Critical couplings of the finite-range well (1 − r)²(2 + r) in four dimensions, from Birman–Schwinger traces

In the continuum in four dimensions, H = −∇² − g v(r) (ħ = 1, mass ½), with v(r) = (1 − r)²(2 + r) for r < 1 and v = 0 beyond. Bound states with ℓ = 0 appear at couplings g₁ < g₂ < …. Bound the first two from the sums Tₙ = Σⱼ gⱼ⁻ⁿ, then repeat for ℓ = 1 and for ℓ = 2.

Bounds are rounded outwards (lower ones down, upper ones up). Percentages come from the printed numbers.

At zero energy the radial function is f, with f″ + 3f′/r = −g v f and f(0) = 1. It joins 1/r² at r = 1 when the Jost function D(g) = f(1) + f′(1)/2 vanishes. In f = Σ(−g)ⁿfₙ, with f₀ = 1, the step from v fₙ to fₙ₊₁ turns r^p into r^(p+2)/((p + 2)(p + 4)). With D = Σ(−g)ⁿdₙ, so that dₙ₊₁ = ∫₀¹ r v fₙ dr/2:

v f₀ = 2 − 3r + r³
f₁ = r²/4 − r³/5 + r⁵/35
d₁ = 1/2 − 1/2 + 1/10 = 1/10 = 0.1
v f₁ = r²/2 − 23r³/20 + 3r⁴/5 + 43r⁵/140 − 2r⁶/7 + r⁸/35
f₂ = r⁴/48 − 23r⁵/700 + r⁶/80 + 43r⁷/8820 − r⁸/280 + r¹⁰/4200
d₂ = 1/16 − 23/200 + 1/20 + 43/1960 − 1/56 + 1/700 = 59/19600 ≈ 0.003010204
v f₂ = r⁴/24 − 359r⁵/2800 + 173r⁶/1400 − 61r⁷/8820 − 803r⁸/14700 + 13r⁹/560 + 59r¹⁰/11025 − 3r¹¹/700 + r¹³/4200
f₃ = r⁶/1152 − 359r⁷/176400 + 173r⁸/112000 − 61r⁹/873180 − 803r¹⁰/1764000 + r¹¹/6160 + 59r¹²/1852200 − r¹³/45500 + r¹⁵/1071000
d₃ = 55819/1297296000 ≈ 0.00004302719
d₄ ≈ 3.576003×10⁻⁷, d₅ ≈ 1.939780×10⁻⁹, d₆ ≈ 7.401704×10⁻¹²

Decimals are shown rounded, and later steps use unrounded values. D is the determinant Π(1 − g/gⱼ) of a positive kernel, so T₁ = d₁, T₂ = d₁T₁ − 2d₂, and so on by Newton's identities:

T₂ = 1/100 − 59/9800 = 39/9800 ≈ 0.003979592
T₃ = 39/98000 − 59/196000 + 55819/432432000 = 684169/3027024000 ≈ 0.0002260203
T₄ ≈ 0.00002260203 − 0.00001197938 + 4.302719×10⁻⁶ − 1.430401×10⁻⁶ ≈ 0.00001349497
T₅ ≈ 8.142990×10⁻⁷, T₆ ≈ 4.925878×10⁻⁸

Positivity means Tₙ^(−1/n) < g₁ < Tₙ₋₁/Tₙ. By Bonferroni's inequalities, the first zero of D cut off at order n is a lower bound for odd n and an upper one for even n. A validated node count gives 16.517327 < g₁ < 16.517328, and brackets give each printed bound's relative error, from the middle of that interval.

n | Tₙ^(−1/n) | Tₙ₋₁/Tₙ | zero at order n
1 | 10.0 (39%) | none | 10.0 (39%)
2 | 15.85 (4.0%) | 25.2 (53%) | none
3 | 16.41 (0.65%) | 17.7 (7.2%) | 15.84 (4.1%)
4 | 16.498 (0.12%) | 16.75 (1.4%) | 16.595 (0.47%)
5 | 16.5136 (0.023%) | 16.573 (0.34%) | 16.5125 (0.029%)
6 | 16.51655 (0.0047%) | 16.532 (0.089%) | 16.51756 (0.0014%)

Four traces also define a 2×2 Ritz problem, (T₁ − gT₂)(T₃ − gT₄) = (T₂ − gT₃)², or g² − 171.8143g + 2582.735 = 0. Its roots G₁ ≈ 16.6446 and G₂ ≈ 155.17 give g₁ ≤ 16.65, 1.8 times closer than T₃/T₄, and g₂ ≤ 155.2. Taking G₂⁻⁴ ≈ 1.72×10⁻⁹ out of T₄ raises that trace's bound from 16.49897 to g₁ ≥ 16.49950, which removes 2.9% of its error. Taking G₁⁻² ≈ 0.0036096 out of T₂ gives g₂ ≥ 51.9, which is 20% below the node count's g₂ ≈ 64.602.

For ℓ = 1, the divisor is (p + 2)(p + 6) and D = f(1) + f′(1)/4:
v f₀ = 2 − 3r + r³
f₁ = r²/6 − r³/7 + r⁵/45
d₁ = 1/4 − 1/4 + 1/20 = 1/20 = 0.05
v f₁ = r²/3 − 11r³/14 + 3r⁴/7 + 19r⁵/90 − 22r⁶/105 + r⁸/45
f₂ = r⁴/96 − 11r⁵/630 + r⁶/140 + 19r⁷/6930 − 11r⁸/5040 + r¹⁰/6300
d₂ = 1/48 − 11/280 + 1/56 + 19/2520 − 11/1680 + 1/1800 = 1/1050 ≈ 0.0009523810
v f₂ = r⁴/48 − 667r⁵/10080 + r⁶/15 − 613r⁷/110880 − 119r⁸/3960 + 23r⁹/1680 + 53r¹⁰/17325 − 67r¹¹/25200 + r¹³/6300
f₃ = r⁶/2880 − 667r⁷/776160 + r⁸/1440 − 613r⁹/12972960 − 17r¹⁰/79200 + 23r¹¹/277200 + 53r¹²/3326400 − 67r¹³/5569200 + r¹⁵/1795500
d₃ = 88229/9081072000 ≈ 9.715703×10⁻⁶
d₄ ≈ 6.194802×10⁻⁸
T₂ = 1/400 − 1/525 = 1/1680 ≈ 0.0005952381
T₃ = 1/33600 − 1/21000 + 88229/3027024000 = 1367/121080960 ≈ 0.00001128997
T₄ ≈ 5.644983×10⁻⁷ − 5.668934×10⁻⁷ + 4.857852×10⁻⁷ − 2.477921×10⁻⁷ ≈ 2.355980×10⁻⁷
Then g² − 396.1063g + 16455.11 = 0, so 45.39 ≤ g₁ ≤ 47.2 and, from T₃, 82 ≤ g₂ ≤ 349.

For ℓ = 2, the divisor is (p + 2)(p + 8) and D = f(1) + f′(1)/6:
v f₀ = 2 − 3r + r³
f₁ = r²/8 − r³/9 + r⁵/55
d₁ = 1/6 − 1/6 + 1/30 = 1/30 ≈ 0.03333333
v f₁ = r²/4 − 43r³/72 + r⁴/3 + 71r⁵/440 − 82r⁶/495 + r⁸/55
f₂ = r⁴/160 − 43r⁵/3960 + r⁶/216 + 71r⁷/40040 − 41r⁸/27720 + r¹⁰/8800
d₂ = 1/96 − 43/2160 + 1/108 + 71/18480 − 41/11880 + 1/3300 = 769/1663200 ≈ 0.0004623617
d₃ = 78037/21405384000, d₄ ≈ 1.874157×10⁻⁸
T₂ = 1/900 − 769/831600 = 31/166320 ≈ 0.0001863877
T₃ = 31/4989600 − 769/49896000 + 78037/7135128000 = 31/17837820 ≈ 1.737881×10⁻⁶
T₄ ≈ 5.792935×10⁻⁸ − 8.617853×10⁻⁸ + 1.2152239×10⁻⁷ − 7.496630×10⁻⁸ ≈ 1.830691×10⁻⁸
Then g² − 730.4708g + 59162.54 = 0, so 85.9 ≤ g₁ ≤ 92.8 and, from T₃, 127 ≤ g₂ ≤ 638.

In these two cases node counts give g₁ ≈ 45.712 and 87.487, and g₂ ≈ 113.53 and 174.82, so g₂/g₁ goes from 3.91 to 2.48 and 2.00. Bargmann's 1/T₁ now falls short of g₁ by 56% and 66%, and T₂^(−1/2) by 10% and 16%. These intervals don't order the second ℓ = 0 level and the first ℓ = 2 level, which the node count puts at g ≈ 64.602 and 87.487.